Charge transfer with three strictly correlated electrons on 6 sites of a square lattice

A finite lattice model has three electrons, at most one per site. The sites are A (1,0), B (2,0), C (0,1), D (1,1), E (1,2), F (2,2):

    A B
  C D
    E F

The softened Coulomb pair energy 200/√(r² + 1) is rounded to w = 141, 115, 89, 82 at squared distances r² = 1, 2, 4, 5. For 0 ≤ x ≤ 0.95 the mean occupations are ρ = A 1 − x, B 0.3, C 0.3, D 0.55, E 0.05 + x, F 0.8. A plan is a mixture of configurations (lists of occupied sites) with these means, and V(x) is the least mean repulsion of any plan.

The pair energies are
    B   C   D   E   F
A 141 115 141  89  82
B      82 115  82  89
C         141 115  82
D             141 115
E                 141

Lower bounds. For a potential u on the sites, let c be the least of repulsion minus summed u over the 20 configurations. Averaging over a plan gives V(x) ≥ c + Σ u_i ρ_i(x), a line of slope u_E − u_A. Each u below is optimal at the stated x, and a configuration that attains c is in brackets.
1. At x = 0, u = (85, 59, 26, 85, 0, 0) has c = 338 − 170 = 168 (ABC) and Σuρ = 157.25 − 85x, so V ≥ 325.25 − 85x.
2. At x = 0.95, u = (0, 0, 26, 85, 85, 59) has c = 312 − 144 = 168 (AEF) and Σuρ = 106 + 85x, so V ≥ 274 + 85x.
3. Lines 1 and 2 cross at x ≈ 0.30, where u = (26, 0, 26, 85, 59, 33) has c = 279 − 85 = 194 (ACF) and Σuρ = 109.9 + 33x, so V ≥ 303.9 + 33x.
4. Lines 1 and 3 cross at x ≈ 0.18, where u = (33, 7, 0, 59, 33, 7) has c = 312 − 73 = 239 (ABE) and Σuρ = 74.8, so V ≥ 313.8.
5. Lines 2 and 3 cross at x ≈ 0.58, where u = (0, 0, 19, 85, 78, 59) has c = 312 − 137 = 175 (AEF) and Σuρ = 103.55 + 78x, so V ≥ 278.55 + 78x.
6. Lines 1 and 4 cross at x ≈ 0.13, where u = (59, 33, 26, 85, 26, 0) has c = 312 − 118 = 194 (ABE) and Σuρ = 124.75 − 33x, so V ≥ 318.75 − 33x.
7. Lines 3 and 5 cross at x ≈ 0.56, where u = (19, 0, 19, 85, 59, 40) has c = 338 − 144 = 194 (ADF) and Σuρ = 106.4 + 40x, so V ≥ 300.4 + 40x.

Upper bounds. At both ends, and wherever the highest line changes, a plan attains it:
x = 0: 0.55 ADF + 0.15 ABC + 0.15 ACF + 0.1 ABF + 0.05 ABE costs 0.55·338 + 0.15·338 + 0.15·279 + 0.1·312 + 0.05·312 = 325.25.
Lines 1 and 6, x = 6.5/52 = 0.125: 0.525 ADF + 0.175 ABE + 0.175 ACF + 0.1 BCF + 0.025 BCD costs 0.525·338 + 0.175·312 + 0.175·279 + 0.1·253 + 0.025·338 = 314.625.
Lines 6 and 4, x = 4.95/33 = 0.15: 0.55 ADF + 0.15 ABE + 0.15 ACF + 0.1 BCF + 0.05 BCE costs 0.55·338 + 0.15·312 + 0.15·279 + 0.1·253 + 0.05·279 = 313.8.
Lines 4 and 3, x = 9.9/33 = 0.3: 0.55 ADF + 0.2 BCE + 0.15 AEF + 0.1 BCF costs 0.55·338 + 0.2·279 + 0.15·312 + 0.1·253 = 313.8.
Lines 3 and 7, x = 3.5/7 = 0.5: 0.35 AEF + 0.2 BDE + 0.2 CDF + 0.15 ADF + 0.1 BCF costs 0.35·312 + 0.2·338 + 0.2·338 + 0.15·338 + 0.1·253 = 320.4.
Lines 7 and 5, x = 21.85/38 = 0.575: 0.425 AEF + 0.275 CDF + 0.2 BDE + 0.075 BDF + 0.025 BCF costs 0.425·312 + 0.275·338 + 0.2·338 + 0.075·319 + 0.025·253 = 323.4.
Lines 5 and 2, x = 4.55/7 = 0.65: 0.35 AEF + 0.3 CDF + 0.2 BDE + 0.1 BEF + 0.05 DEF costs 0.35·312 + 0.3·338 + 0.2·338 + 0.1·312 + 0.05·397 = 329.25.
x = 0.95: 0.35 DEF + 0.3 CEF + 0.2 BDE + 0.1 BEF + 0.05 AEF costs 0.35·397 + 0.3·338 + 0.2·338 + 0.1·312 + 0.05·312 = 354.75.
Mixing neighbouring plans attains it in between, so V is exact throughout. Its greatest sag below its end-to-end chord is 20.77, and relative to that the largest gap was 68% with 2 lines, 19% with 3, 2.5% with 4, 2.4% with 5 and 2.1% with 6.

At a kink two potentials are optimal, so their difference stops a combination of counts n from fluctuating:
x | slope | in every optimal plan
0.125 | −85 → −33 | n(E) − n(AB) = −1
0.15 | −33 → 0 | n(EF) = 1
0.3 | 0 → 33 | n(AB) = 1
0.5 | 33 → 40 | n(F) − n(AC) = 0
0.575 | 40 → 78 | n(EF) − n(A) = 1
0.65 | 78 → 85 | n(CE) = 1
For any bias b between −85 and −33, V(x) − bx is least at x = 0.125.